Which orbitals need the T2′ condition

Example 1: the aminoxyl radical with the three bonds at N each 32° out of plane, in 6-31G

The aminoxyl radical (H₂NO, SMILES N[O]), with the three bonds at N each 32° out of plane. Its nuclei are fixed at these points, in Å:
N 0.492 0.34 0
O −0.647 −0.238 0
H3 0.869 −0.235 0.749
H4 0.869 −0.235 −0.749
We keep 13 electrons in 20 localized ROHF/6-31G orbitals of the doublet, and freeze 4 core electrons. Filled in Hartree–Fock: 1 = sp(N), 2 = σ(N–O), 3 = σ(N–H3), 4 = σ(N–H4), 5 = s(O), 6 = pz(O). Half filled: 7 = p(O). Empty: 8 = σ*(N–O), 9 = σ*(N–H3), 10 = σ*(N–H4). Outer (empty, and beyond the valence shells): 11–14 = s, px, py, pz on N; 15–18 = s, px, py, pz on O; 19 = s on H3; 20 = s on H4.

H is the Hamiltonian in these orbitals, defined by its integrals rounded to doubles, and E₀ is its lowest doublet energy, in this finite basis and not the continuum. Energies are in millihartree, measured from the Hartree–Fock energy, rounded to −130.27726 hartree. Hartree–Fock means the solution that our iterations reach, which need not be the lowest. Bounds are proved, rounding errors included, and other numbers are only computed. The bounds are rounded outwards, and the windows between them come from the printed numbers, as do percentages. A solve can stop short of its optimum, usually by under 0.1 millihartree, so two solves of the same program can differ slightly.

A lower bound L comes from a semidefinite program that writes H − L as a sum of squares, plus terms that vanish at this electron number and spin. The P, Q and G conditions supply the squares O†O in which O is a sum of terms a_p a_q (P), of terms a†_p a†_q (Q), or of terms a†_p a_q and a constant (G). The T2′ condition supplies (C + u)†(C + u) + (C + v)(C + v)†, whose three-body parts cancel. Here C is a sum of cubic terms a†_p a_q a_r, and u and v are sums of single annihilators. We take the state with S_z = S, and use the terms of T2′ that change S_z by ½. The dual program minimizes the energy over one- and two-electron density matrices that give the vanishing terms a zero mean and no allowed square a negative one. No real state need have these relaxed density matrices. A square's mean is a quadratic form in its coefficients, so each condition says that this form's matrix has no negative eigenvalue. To write it, we normal-order the terms with respect to Hartree–Fock, and count distinct products of spin-orbital operators as orthonormal.

An upper bound comes from a trial state, for which we try two or more choices of orbitals and starting point, suggested by a rough solve with T2′, and keep the most promising. Apart from the bound, we compute the state's second-order perturbation correction, from a random sample of its terms if there are too many to sum.

A selected-CI trial state of about 1 million determinants in natural orbitals gives E₀ ≤ −229.3, and second-order perturbation theory would lower its energy by 0.49. P, Q and G give E₀ ≥ −287.8, so the window between the bounds is 58.5 wide.

The whole T2′ matrix has rows for 20³ = 8000 index triples pqr. It gives E₀ ≥ −231.5, a window of 2.2. To see which orbitals it needs, we now allow only the triples with at least two indices in a set A, and let u and v range over all orbitals. Each round tries adding each group of orbitals to A, and keeps the change that gains most. Where two tries are the same up to symmetry, we may solve just one. We stop once we have 94% of the whole matrix's gain or 70% of its triples, or when only one group is left. A group's change in occupation is the sum of |occupation − Hartree–Fock occupation| over its orbitals.
group | orbitals | change in occupation in the trial state | in the relaxed density matrices of P, Q and G
sp(N) | 1 | 0.052 | 0.070
σ(N–O) | 2, 8 | 0.080 | 0.098
σ(N–H3) | 3, 9 | 0.060 | 0.089
σ(N–H4) | 4, 10 | 0.060 | 0.089
s(O) | 5 | 0.018 | 0.026
pz(O) | 6 | 0.020 | 0.119
p(O) | 7 | 0.029 | 0.120
outer s(N) | 11 | 0.005 | 0.006
outer p(N) | 12–14 | 0.019 | 0.029
outer s(O) | 15 | 0.008 | 0.012
outer p(O) | 16–18 | 0.033 | 0.043
outer(H3) | 19 | 0.002 | 0.004
outer(H4) | 20 | 0.002 | 0.004

Before trying a change, we find the lowest and the fifth-lowest eigenvalue of the enlarged T2′ matrix at the present relaxed density matrices, in thousandths. A negative eigenvalue is a violation, and any above −0.05 is shown as 0. We also find the excess pair energy: how much lower the relaxed density matrices put the mean of H's double excitations ij → ab, from occupied to empty orbitals, than the trial state does. It counts the excitations whose four indices would contain an allowed triple for the first time. We leave it out where it is negligible for every change, and altogether if the relaxed one-electron density matrix, with either none or all of the triples, is far from the trial state's.

Round 1, with A empty.
change | new triples | lowest eigenvalue | fifth | excess pair energy
sp(N) | 58 | 0 | 0 | 4.7
σ(N–O) | 224 | −2.0 | −1.4 | 12.0
σ(N–H3) | 224 | −2.6 | −1.8 | 8.2
σ(N–H4) | 224 | −2.6 | −1.8 | 8.2
s(O) | 58 | 0 | 0 | 3.6
pz(O) | 58 | 0 | 0 | 1.6
p(O) | 58 | 0 | 0 | 1.4
outer s(N) | 58 | 0 | 0 | 0.4
outer p(N) | 486 | 0 | 0 | 3.0
outer s(O) | 58 | 0 | 0 | 0.9
outer p(O) | 486 | −0.3 | 0 | 6.5
outer(H3) | 58 | 0 | 0 | 0.6
outer(H4) | 58 | 0 | 0 | 0.6
Gains (here and below, from the unrounded bounds), largest first: σ(N–H3) 0.25, σ(N–H4) 0.25, σ(N–O) 0.19, outer p(O) 0.01, sp(N) 0.00, s(O) 0.00, pz(O) 0.00, p(O) 0.00, outer s(N) 0.00, outer p(N) 0.00, outer s(O) 0.00, outer(H3) 0.00, outer(H4) 0.00.
We add σ(N–H3), which allows 2³ + 3·2²·18 = 224 triples and gives E₀ ≥ −287.6, a window of 58.3.

Round 2, with A = {3, 9}.
change | new triples | lowest eigenvalue | fifth | excess pair energy
sp(N) | 262 | −7.0 | −4.3 | 8.5
σ(N–O) | 608 | −7.2 | −5.7 | 15.3
σ(N–H4) | 608 | −7.6 | −6.4 | 12.0
s(O) | 262 | −1.4 | −1.0 | 4.0
pz(O) | 262 | −4.2 | −2.7 | 2.1
p(O) | 262 | −4.2 | −2.7 | 2.1
outer s(N) | 262 | −0.7 | −0.4 | 1.0
outer p(N) | 1026 | −2.2 | −1.9 | 4.8
outer s(O) | 262 | −0.5 | −0.4 | 1.4
outer p(O) | 1026 | −1.6 | −1.3 | 7.1
outer(H3) | 262 | −1.0 | −0.8 | 0.2
outer(H4) | 262 | −0.4 | −0.3 | 0.9
Gains, largest first: σ(N–H4) 4.1, σ(N–O) 3.6, sp(N) 1.8, outer p(N) 1.2, p(O) 0.72, pz(O) 0.52, outer p(O) 0.41, outer(H3) 0.25, s(O) 0.19, outer s(N) 0.13, outer(H4) 0.08, outer s(O) 0.07.
We add σ(N–H4), which allows 4³ + 3·4²·16 = 832 triples and gives E₀ ≥ −283.4, a window of 54.1.

Round 3, with A = {3, 4, 9, 10}.
change | new triples | lowest eigenvalue | fifth | excess pair energy
sp(N) | 418 | −5.7 | −5.0 | 6.2
σ(N–O) | 896 | −10.0 | −6.8 | 12.8
s(O) | 418 | −2.2 | −1.8 | 4.2
pz(O) | 418 | −4.5 | −3.7 | 2.7
p(O) | 418 | −4.8 | −4.0 | 2.2
outer s(N) | 418 | −1.3 | −0.8 | 1.3
outer p(N) | 1422 | −3.7 | −2.5 | 4.8
outer s(O) | 418 | −1.2 | −0.7 | 1.6
outer p(O) | 1422 | −3.0 | −2.2 | 7.3
outer(H3) | 418 | −1.2 | −0.9 | 0.4
outer(H4) | 418 | −1.2 | −0.9 | 0.4
Gains, largest first: σ(N–O) 10.8, sp(N) 5.4, outer p(N) 5.0, p(O) 2.7, outer p(O) 2.2, pz(O) 2.1, s(O) 1.2, outer s(N) 1.0, outer(H3) 0.90, outer(H4) 0.90, outer s(O) 0.54.
We add σ(N–O), which allows 6³ + 3·6²·14 = 1728 triples and gives E₀ ≥ −272.6, a window of 43.3.

Round 4, with A = {2–4, 8–10}.
change | new triples | lowest eigenvalue | fifth | excess pair energy
sp(N) | 526 | −4.3 | −3.7 | 5.0
s(O) | 526 | −3.7 | −3.0 | 4.6
pz(O) | 526 | −6.1 | −3.1 | 2.8
p(O) | 526 | −7.8 | −3.5 | 2.8
outer s(N) | 526 | −1.6 | −0.9 | 1.7
outer p(N) | 1674 | −4.4 | −2.5 | 4.2
outer s(O) | 526 | −2.2 | −1.4 | 3.0
outer p(O) | 1674 | −5.7 | −3.4 | 7.8
outer(H3) | 526 | −1.2 | −0.8 | 0.4
outer(H4) | 526 | −1.2 | −0.8 | 0.4
Gains, largest first: outer p(O) 8.3, sp(N) 8.1, outer p(N) 8.0, p(O) 5.8, s(O) 4.3, pz(O) 4.1, outer s(N) 2.3, outer s(O) 2.2, outer(H3) 1.3, outer(H4) 1.3.
We add outer p(O), which allows 9³ + 3·9²·11 = 3402 triples and gives E₀ ≥ −264.3, a window of 35.0.

Round 5, with A = {2–4, 8–10, 16–18}.
change | new triples | lowest eigenvalue | fifth | excess pair energy
sp(N) | 598 | −4.0 | −3.7 | 4.9
s(O) | 598 | −3.6 | −3.0 | 4.4
pz(O) | 598 | −6.0 | −2.7 | 2.0
p(O) | 598 | −7.2 | −3.3 | 1.9
outer s(N) | 598 | −1.6 | −0.9 | 1.6
outer p(N) | 1782 | −4.3 | −2.5 | 4.4
outer s(O) | 598 | −2.7 | −1.2 | 4.9
outer(H3) | 598 | −1.2 | −0.7 | 0.4
outer(H4) | 598 | −1.2 | −0.7 | 0.4
Gains, largest first: sp(N) 9.7, outer p(N) 8.9, p(O) 8.2, s(O) 6.6, pz(O) 5.5, outer s(O) 4.8, outer s(N) 2.7, outer(H3) 1.5, outer(H4) 1.5.
We add sp(N), which allows 10³ + 3·10²·10 = 4000 triples and gives E₀ ≥ −254.6, a window of 25.3.

Round 6, with A = {1–4, 8–10, 16–18}.
change | new triples | lowest eigenvalue | fifth | excess pair energy
s(O) | 598 | −3.1 | −2.8 | 3.9
pz(O) | 598 | −4.2 | −2.4 | 1.8
p(O) | 598 | −4.0 | −2.7 | 2.6
outer s(N) | 598 | −1.6 | −0.9 | 0.6
outer p(N) | 1746 | −3.3 | −2.0 | 2.0
outer s(O) | 598 | −2.6 | −1.2 | 4.1
outer(H3) | 598 | −1.1 | −0.5 | 0.3
outer(H4) | 598 | −1.1 | −0.5 | 0.3
Gains, largest first: p(O) 7.7, outer p(N) 7.3, s(O) 6.8, pz(O) 5.4, outer s(O) 4.9, outer s(N) 2.5, outer(H3) 1.5, outer(H4) 1.5.
We add p(O), which allows 11³ + 3·11²·9 = 4598 triples and gives E₀ ≥ −246.9, a window of 17.6.

Round 7, with A = {1–4, 7–10, 16–18}.
change | new triples | lowest eigenvalue | fifth | excess pair energy
s(O) | 586 | −2.4 | −1.7 | 2.6
pz(O) | 586 | −2.8 | −1.9 | 1.4
outer s(N) | 586 | −1.5 | −0.7 | 0.2
outer p(N) | 1674 | −2.8 | −1.5 | 1.0
outer s(O) | 586 | −1.7 | −0.9 | 2.3
outer(H3) | 586 | −1.0 | −0.4 | 0.2
outer(H4) | 586 | −1.0 | −0.4 | 0.2
Gains, largest first: s(O) 5.7, outer p(N) 5.3, pz(O) 5.0, outer s(O) 4.2, outer s(N) 2.0, outer(H3) 1.3, outer(H4) 1.3.
We add s(O), which allows 12³ + 3·12²·8 = 5184 triples and gives E₀ ≥ −241.2, a window of 11.9.

Round 8, with A = {1–5, 7–10, 16–18}.
change | new triples | lowest eigenvalue | fifth | excess pair energy
pz(O) | 562 | −2.8 | −1.6 | 1.2
outer s(N) | 562 | −1.3 | −0.6 | 0.1
outer p(N) | 1566 | −2.5 | −1.3 | 0.5
outer s(O) | 562 | −0.8 | −0.6 | 0.7
outer(H3) | 562 | −0.9 | −0.3 | 0.1
outer(H4) | 562 | −0.9 | −0.3 | 0.1
Gains, largest first: pz(O) 5.9, outer p(N) 4.3, outer s(O) 1.8, outer s(N) 1.7, outer(H3) 1.1, outer(H4) 1.1.
We add pz(O), which allows 13³ + 3·13²·7 = 5746 triples and gives E₀ ≥ −235.3, a window of 6.0.

So 72% of the triples gain 52.5 of the possible 56.3, or 93%.

Example 2: Cl···Cl···NH₂ with Cl1 2.14 Å from Cl2 and 2.93 Å from N (doublet), in 6-31G

The definitions and methods carry over from above, with every symbol now referring to this example.

The reacting complex Cl···Cl···NH₂, with Cl1 2.14 Å from Cl2 and 2.93 Å from N, in a straight line. Its nuclei are fixed at these points, in Å:
Cl1 0.218 −0.028 0
Cl2 −1.922 0.015 0
N 3.147 −0.087 0
H4 3.465 0.42 −0.817
H5 3.465 0.42 0.817
We keep 21 electrons in 28 localized ROHF/6-31G orbitals of the doublet, and freeze 22 core electrons. Filled in Hartree–Fock: 1 = s(Cl1), 2 = pz(Cl1), 3 = p(Cl1), 4 = σ(Cl1–Cl2), 5 = s(Cl2), 6 = p(Cl2), 7 = pz(Cl2), 8 = sp(N), 9 = σ(N–H4), 10 = σ(N–H5). Half filled: 11 = p(N). Empty: 12 = σ*(Cl1–Cl2), 13 = σ*(N–H4), 14 = σ*(N–H5). Outer (empty, and beyond the valence shells): 15–18 = s, px, py, pz on Cl1; 19–22 = s, px, py, pz on Cl2; 23–26 = s, px, py, pz on N; 27 = s on H4; 28 = s on H5.

Energies are in millihartree, measured from the Hartree–Fock energy, rounded to −974.40580 hartree.

A selected-CI trial state of about 1 million determinants in localized orbitals gives E₀ ≤ −214.1, and second-order perturbation theory would lower its energy by 0.84. P, Q and G give E₀ ≥ −265.1, so the window between the bounds is 51.0 wide.

The whole T2′ matrix has rows for 28³ = 21952 index triples pqr. It gives E₀ ≥ −216.4, a window of 2.3. To see which orbitals it needs, we now allow only the triples with at least two indices in a set A, and let u and v range over all orbitals. Each round tries adding each group of orbitals to A, and also loosening the rule so that a triple needs one index fewer in A, and keeps the change that gains most per new triple.
group | orbitals | change in occupation in the trial state | in the relaxed density matrices of P, Q and G
filled(Cl1) | 1–3 | 0.039 | 0.083
σ(Cl1–Cl2) | 4, 12 | 0.174 | 0.262
filled(Cl2) | 5–7 | 0.038 | 0.078
sp(N) | 8 | 0.024 | 0.088
N–H bonds | 9, 10, 13, 14 | 0.108 | 0.142
p(N) | 11 | 0.007 | 0.020
outer(Cl1) | 15–18 | 0.033 | 0.050
outer(Cl2) | 19–22 | 0.033 | 0.048
outer(N) | 23–26 | 0.028 | 0.037
outer(H4) | 27 | 0.002 | 0.004
outer(H5) | 28 | 0.002 | 0.004

Round 1, with A empty.
change | new triples | lowest eigenvalue | fifth | excess pair energy
filled(Cl1) | 702 | −1.9 | −0.8 | 8.3
σ(Cl1–Cl2) | 320 | 0 | 0 | 4.2
filled(Cl2) | 702 | −1.8 | −1.1 | 7.8
sp(N) | 82 | 0 | 0 | 4.5
N–H bonds | 1216 | −8.0 | −6.9 | 15.1
p(N) | 82 | −0.7 | 0 | 0.5
outer(Cl1) | 1216 | −2.7 | −1.9 | 7.9
outer(Cl2) | 1216 | −2.7 | −1.9 | 7.3
outer(N) | 1216 | −0.4 | −0.2 | 5.1
outer(H4) | 82 | 0 | 0 | 0.5
outer(H5) | 82 | 0 | 0 | 0.5
Gains (here and below, from the unrounded bounds), largest first: N–H bonds 5.2, outer(Cl2) 1.4, outer(Cl1) 0.99, filled(Cl2) 0.63, filled(Cl1) 0.57, outer(N) 0.03, p(N) 0.02, σ(Cl1–Cl2) 0.01, sp(N) 0.01, outer(H4) 0.01, outer(H5) 0.01.
We add N–H bonds, which allows 4³ + 3·4²·24 = 1216 triples and gives E₀ ≥ −259.8, a window of 45.7.

Round 2, with A = {9, 10, 13, 14}.
change | new triples | lowest eigenvalue | fifth | excess pair energy
filled(Cl1) | 2214 | −3.5 | −2.7 | 8.5
σ(Cl1–Cl2) | 1376 | −4.7 | −3.3 | 4.6
filled(Cl2) | 2214 | −2.4 | −1.7 | 7.8
sp(N) | 634 | −3.7 | −3.4 | 3.1
p(N) | 634 | −6.5 | −3.3 | 1.4
outer(Cl1) | 3136 | −3.6 | −2.2 | 8.2
outer(Cl2) | 3136 | −3.0 | −2.0 | 7.4
outer(N) | 3136 | −4.2 | −2.5 | 3.8
outer(H4) | 634 | −1.1 | −0.8 | 0.2
outer(H5) | 634 | −1.1 | −0.8 | 0.2
looser rule | 6912 | −12.0 | −11.0 | 2.1
Gains, largest first: looser rule 12.4, outer(N) 6.8, p(N) 4.6, sp(N) 4.5, outer(Cl1) 2.1, outer(Cl2) 1.6, filled(Cl1) 1.5, σ(Cl1–Cl2) 1.0, outer(H4) 1.0, outer(H5) 1.0, filled(Cl2) 0.91.
We add p(N), which allows 5³ + 3·5²·23 = 1850 triples and gives E₀ ≥ −255.2, a window of 41.1.

Round 3, with A = {9–11, 13, 14}.
change | new triples | lowest eigenvalue | fifth | excess pair energy
filled(Cl1) | 2502 | −5.1 | −3.9 | 8.7
σ(Cl1–Cl2) | 1580 | −8.0 | −6.2 | 5.3
filled(Cl2) | 2502 | −3.3 | −2.7 | 7.9
sp(N) | 742 | −5.3 | −3.8 | 3.9
outer(Cl1) | 3496 | −4.5 | −2.8 | 8.3
outer(Cl2) | 3496 | −3.5 | −2.0 | 7.4
outer(N) | 3496 | −4.2 | −2.9 | 3.0
outer(H4) | 742 | −1.0 | −0.7 | 0.2
outer(H5) | 742 | −1.0 | −0.7 | 0.2
looser rule | 7935 | −11.9 | −10.2 | 2.5
Gains, largest first: looser rule 11.2, sp(N) 8.0, outer(N) 7.1, outer(Cl1) 2.5, filled(Cl1) 2.0, outer(Cl2) 1.8, σ(Cl1–Cl2) 1.4, filled(Cl2) 1.1, outer(H4) 1.0, outer(H5) 1.0.
We add sp(N), which allows 6³ + 3·6²·22 = 2592 triples and gives E₀ ≥ −247.3, a window of 33.2.

Round 4, with A = {8–11, 13, 14}.
change | new triples | lowest eigenvalue | fifth | excess pair energy
filled(Cl1) | 2754 | −6.4 | −5.0 | 8.8
σ(Cl1–Cl2) | 1760 | −6.6 | −5.2 | 5.5
filled(Cl2) | 2754 | −3.9 | −3.1 | 8.0
outer(Cl1) | 3808 | −5.5 | −3.6 | 8.1
outer(Cl2) | 3808 | −4.0 | −2.2 | 7.4
outer(N) | 3808 | −2.9 | −2.0 | 0.6
outer(H4) | 838 | −0.8 | −0.5 | 0.0
outer(H5) | 838 | −0.8 | −0.5 | 0.0
looser rule | 8712 | −13.7 | −8.9 | 1.2
Gains, largest first: looser rule 6.3, outer(N) 3.2, filled(Cl1) 2.8, outer(Cl1) 2.8, outer(Cl2) 2.0, σ(Cl1–Cl2) 1.7, filled(Cl2) 1.3, outer(H4) 0.73, outer(H5) 0.73.
We add filled(Cl1), which allows 9³ + 3·9²·19 = 5346 triples and gives E₀ ≥ −244.5, a window of 30.4.

Round 5, with A = {1–3, 8–11, 13, 14}.
change | new triples | lowest eigenvalue | fifth | excess pair energy
σ(Cl1–Cl2) | 2156 | −9.2 | −5.8 | 6.8
filled(Cl2) | 3294 | −5.4 | −3.7 | 8.9
outer(Cl1) | 4456 | −4.6 | −3.0 | 4.1
outer(Cl2) | 4456 | −5.4 | −3.6 | 8.5
outer(N) | 4456 | −2.6 | −1.9 | 0.3
outer(H4) | 1054 | −0.8 | −0.4 | 0.0
outer(H5) | 1054 | −0.8 | −0.4 | 0.0
looser rule | 9747 | −7.9 | −6.3 | 5.1
Gains, largest first: looser rule 13.3, σ(Cl1–Cl2) 7.9, outer(Cl1) 5.6, filled(Cl2) 4.4, outer(Cl2) 3.8, outer(N) 3.3, outer(H4) 0.74, outer(H5) 0.74.
We add σ(Cl1–Cl2), which allows 11³ + 3·11²·17 = 7502 triples and gives E₀ ≥ −236.5, a window of 22.4.

Round 6, with A = {1–4, 8–14}.
change | new triples | lowest eigenvalue | fifth | excess pair energy
filled(Cl2) | 3474 | −8.1 | −5.8 | 9.6
outer(Cl1) | 4648 | −3.5 | −2.9 | 1.8
outer(Cl2) | 4648 | −7.1 | −4.8 | 8.3
outer(N) | 4648 | −1.9 | −1.5 | 0.1
outer(H4) | 1138 | −0.8 | −0.4 | 0.0
outer(H5) | 1138 | −0.8 | −0.4 | 0.0
looser rule | 9537 | −7.7 | −5.7 | 4.0
Gains, largest first: looser rule 13.7, filled(Cl2) 11.0, outer(Cl2) 8.9, outer(Cl1) 5.1, outer(N) 2.9, outer(H4) 0.72, outer(H5) 0.72.
We add filled(Cl2), which allows 14³ + 3·14²·14 = 10976 triples and gives E₀ ≥ −225.5, a window of 11.4.

Round 7, with A = {1–14}.
change | new triples | lowest eigenvalue | fifth
outer(Cl1) | 4576 | −2.3 | −1.4
outer(Cl2) | 4576 | −2.4 | −1.4
outer(N) | 4576 | −1.8 | −1.1
outer(H4) | 1174 | −0.7 | −0.4
outer(H5) | 1174 | −0.7 | −0.4
looser rule | 8232 | −2.8 | −1.9
Gains, largest first: looser rule 8.9, outer(Cl1) 4.0, outer(Cl2) 3.8, outer(N) 2.7, outer(H4) 0.71, outer(H5) 0.71.
We loosen the rule to at least one index in A, which allows 28³ − 14³ = 19208 triples and gives E₀ ≥ −216.7, a window of 2.6.

So 88% of the triples gain 48.4 of the possible 48.7, or 99%.